Ising triangular tube, with J₁, J₂, J₃, J₄ and h

Each cell of an infinite triangular tube has spins a, b and c, each ±1. A prime marks a spin of the previous cell. The energy is the sum over cells of w = J₁(ab + bc + ac) + J₂(aa′ + bb′ + cc′) + J₃(ab′ + bc′ + ca′) + J₄abc − h(a + b + c). Bound the least energy per cell, E₀, over all sequences, for (J₁, J₂, J₃, J₄, h) = (2, 4, 3, 2, 9), (6, 1, 5, −1, 2) and (−2, 2, 1, 1, 3).

A sequence is a walk v → v′ on 8 states, the last cell, and w(x) is the cost of appending x. For any function u, u(v′) − u(v) telescopes, so E₀ ≥ min [w + u(v′) − u(v)] over all steps. Any cycle's mean cost is an upper bound, and the best u reaches the minimum mean cycle.

For (2, 4, 3, 2, 9), no step is cheaper than appending +++ to −−−, so E₀ ≥ 6 − 12 − 9 + 2 − 27 = −40. Let fₖ(v) = min [w + fₖ₋₁(v′)], with f₀ = 0, be the least cost of k steps from v.

v | w(+++) | w(++−) | w(+−+) | w(+−−) | w(−++) | w(−+−) | w(−−+) | w(−−−) | f₁ | f₂ | f₃ | f₄
+++ | 2 | −6 | −6 | 2 | −6 | 2 | 2 | 10 | −6 | −30 | −46 | −66
++− | −12 | −4 | −8 | 16 | −20 | 4 | 0 | 24 | −20 | −40 | −60 | −80
+−+ | −12 | −20 | −4 | 4 | −8 | 0 | 16 | 24 | −20 | −40 | −60 | −80
+−− | −26 | −18 | −6 | 18 | −22 | 2 | 14 | 38 | −26 | −42 | −62 | −82
−++ | −12 | −8 | −20 | 0 | −4 | 16 | 4 | 24 | −20 | −40 | −60 | −80
−+− | −26 | −6 | −22 | 14 | −18 | 18 | 2 | 38 | −26 | −42 | −62 | −82
−−+ | −26 | −22 | −18 | 2 | −6 | 14 | 18 | 38 | −26 | −42 | −62 | −82
−−− | −40 | −20 | −20 | 16 | −20 | 16 | 16 | 52 | −40 | −46 | −70 | −86

Cutting the walk into free pieces of k steps gives E₀ ≥ min fₖ/k = −40, −23, −70/3, −43/2. Karp's algorithm finds the cycle (++− −++ +−+), which gives E₀ ≤ −20, leaving gaps of 28%, 4.2%, 4.6%, 2.1%. Gaps are relative to the full range of the energy per cell, from the minimum to the maximum mean cycle, 72. Take u = min [fₖ + 20k] over k = 0 to 4. Then no excess Δ = w + u(v′) − u(v) + 20 is negative:

v | u | Δ(+++) | Δ(++−) | Δ(+−+) | Δ(+−−) | Δ(−++) | Δ(−+−) | Δ(−−+) | Δ(−−−)
+++ | 0 | 22 | 14 | 14 | 16 | 14 | 16 | 16 | 10
++− | 0 | 8 | 16 | 12 | 30 | 0 | 18 | 14 | 24
+−+ | 0 | 8 | 0 | 16 | 18 | 12 | 14 | 30 | 24
+−− | −6 | 0 | 8 | 20 | 38 | 4 | 22 | 34 | 44
−++ | 0 | 8 | 12 | 0 | 14 | 16 | 30 | 18 | 24
−+− | −6 | 0 | 20 | 4 | 34 | 8 | 38 | 22 | 44
−−+ | −6 | 0 | 4 | 8 | 22 | 20 | 34 | 38 | 44
−−− | −20 | 0 | 20 | 20 | 50 | 20 | 50 | 50 | 72

Δ vanishes along +−+ → ++− → −++ → +−+, which repeats (++− −++ +−+), so E₀ = −J₁ − J₂ − J₃ − J₄ − h = −20. No other cycle ties. A cheapest fault, …(++− −++ +−+) ++− +−+ (++− −++ +−+)…, pays 12 on ++− → +−+. Now vary h ≥ 0 alone. As E₀ is concave, certificates at the crossings and limits (not shown) prove the whole table.

a ground state | E₀ | range
(+++ −−−) | −15 | 0 ≤ h ≤ 4
(++− −++ +−+) | −11 − h | 4 ≤ h ≤ 20
(+++) | 29 − 3h | h ≥ 20

For (6, 1, 5, −1, 2), no step is cheaper than appending ++− to +−−, so E₀ ≥ −6 + 1 − 15 + 1 − 2 = −21.

v | w(+++) | w(++−) | w(+−+) | w(+−−) | w(−++) | w(−+−) | w(−−+) | w(−−−) | f₁ | f₂ | f₃ | f₄
+++ | 29 | −1 | −1 | −11 | −1 | −11 | −11 | 7 | −11 | −32 | −51 | −72
++− | 17 | −9 | 7 | 1 | −13 | −19 | −3 | 19 | −19 | −40 | −59 | −80
+−+ | 17 | −13 | −9 | −19 | 7 | −3 | 1 | 19 | −19 | −40 | −59 | −80
+−− | 5 | −21 | −1 | −7 | −5 | −11 | 9 | 31 | −21 | −40 | −61 | −80
−++ | 17 | 7 | −13 | −3 | −9 | 1 | −19 | 19 | −19 | −40 | −59 | −80
−+− | 5 | −1 | −5 | 9 | −21 | −7 | −11 | 31 | −21 | −40 | −61 | −80
−−+ | 5 | −5 | −21 | −11 | −1 | 9 | −7 | 31 | −21 | −40 | −61 | −80
−−− | −7 | −13 | −13 | 1 | −13 | 1 | 1 | 43 | −13 | −32 | −53 | −72

So E₀ ≥ min fₖ/k = −21, −20, −61/3, −20. Karp's algorithm finds the cycle (++− −+− −++ −−+ +−+ +−−), which gives E₀ ≤ −20, leaving gaps of 1.6%, 0, 0.53%, 0. Gaps are relative to the full range, 63. Take u = min [fₖ + 20k] over k = 0 to 4. Then no excess Δ = w + u(v′) − u(v) + 20 is negative:

v | u | Δ(+++) | Δ(++−) | Δ(+−+) | Δ(+−−) | Δ(−++) | Δ(−+−) | Δ(−−+) | Δ(−−−)
+++ | 0 | 49 | 19 | 19 | 8 | 19 | 8 | 8 | 27
++− | 0 | 37 | 11 | 27 | 20 | 7 | 0 | 16 | 39
+−+ | 0 | 37 | 7 | 11 | 0 | 27 | 16 | 20 | 39
+−− | −1 | 26 | 0 | 20 | 13 | 16 | 9 | 29 | 52
−++ | 0 | 37 | 27 | 7 | 16 | 11 | 20 | 0 | 39
−+− | −1 | 26 | 20 | 16 | 29 | 0 | 13 | 9 | 52
−−+ | −1 | 26 | 16 | 0 | 9 | 20 | 29 | 13 | 52
−−− | 0 | 13 | 7 | 7 | 20 | 7 | 20 | 20 | 63

Δ vanishes along +−− → ++− → −+− → −++ → −−+ → +−+ → +−−, which repeats (++− −+− −++ −−+ +−+ +−−), so E₀ = J₂ − J₁ − 3J₃ = −20. No other cycle ties. A cheapest fault, …(++− −+− −++ −−+ +−+ +−−) ++− −++ −−+ +−+ +−− (++− −+− −++ −−+ +−+ +−−)…, pays 7 on ++− → −++. Now vary h ≥ 0 alone.

a ground state | E₀ | range
(++− −+− −++ −−+ +−+ +−−) | −20 | 0 ≤ h ≤ 9
(++− −++ +−+) | −11 − h | 9 ≤ h ≤ 23
(+++) | 35 − 3h | h ≥ 23

For (−2, 2, 1, 1, 3), no step is cheaper than appending +++ to −−−, so E₀ ≥ −6 − 6 − 3 + 1 − 9 = −23.

v | w(+++) | w(++−) | w(+−+) | w(+−−) | w(−++) | w(−+−) | w(−−+) | w(−−−) | f₁ | f₂ | f₃ | f₄
+++ | −5 | 1 | 1 | 3 | 1 | 3 | 3 | −7 | −7 | −30 | −37 | −60
++− | −11 | 3 | −1 | 9 | −5 | 5 | 1 | −1 | −11 | −24 | −41 | −54
+−+ | −11 | −5 | 3 | 5 | −1 | 1 | 9 | −1 | −11 | −24 | −41 | −54
+−− | −17 | −3 | 1 | 11 | −7 | 3 | 7 | 5 | −17 | −24 | −47 | −54
−++ | −11 | −1 | −5 | 1 | 3 | 9 | 5 | −1 | −11 | −24 | −41 | −54
−+− | −17 | 1 | −7 | 7 | −3 | 11 | 3 | 5 | −17 | −24 | −47 | −54
−−+ | −17 | −7 | −3 | 3 | 1 | 7 | 11 | 5 | −17 | −24 | −47 | −54
−−− | −23 | −5 | −5 | 9 | −5 | 9 | 9 | 11 | −23 | −30 | −53 | −60

So E₀ ≥ min fₖ/k = −23, −15, −53/3, −15. Karp's algorithm finds the cycle (+++ −−−), which gives E₀ ≤ −15, leaving gaps of 31%, 0, 10%, 0. Gaps are relative to the full range, 26. Take u = min [fₖ + 15k] over k = 0 to 4. Then no excess Δ = w + u(v′) − u(v) + 15 is negative:

v | u | Δ(+++) | Δ(++−) | Δ(+−+) | Δ(+−−) | Δ(−++) | Δ(−+−) | Δ(−−+) | Δ(−−−)
+++ | 0 | 10 | 16 | 16 | 16 | 16 | 16 | 16 | 0
++− | 0 | 4 | 18 | 14 | 22 | 10 | 18 | 14 | 6
+−+ | 0 | 4 | 10 | 18 | 18 | 14 | 14 | 22 | 6
+−− | −2 | 0 | 14 | 18 | 26 | 10 | 18 | 22 | 14
−++ | 0 | 4 | 14 | 10 | 14 | 18 | 22 | 18 | 6
−+− | −2 | 0 | 18 | 10 | 22 | 14 | 26 | 18 | 14
−−+ | −2 | 0 | 10 | 14 | 18 | 18 | 22 | 26 | 14
−−− | −8 | 0 | 18 | 18 | 30 | 18 | 30 | 30 | 26

Δ vanishes along −−− → +++ → −−−, which repeats (+++ −−−), so E₀ = 3J₁ − 3J₂ − 3J₃ = −15. No other cycle ties. A cheapest fault, …(+++ −−−) +++ +++ −−− (+++ −−−)…, pays 10 on +++ → +++. Now vary J₄ alone.

a ground state | E₀ | range
(+++ +−−) | J₄ − 8 | J₄ ≤ −7
(+++ −−−) | −15 | −7 ≤ J₄ ≤ 11
(++− −++ +−+) | −4 − J₄ | J₄ ≥ 11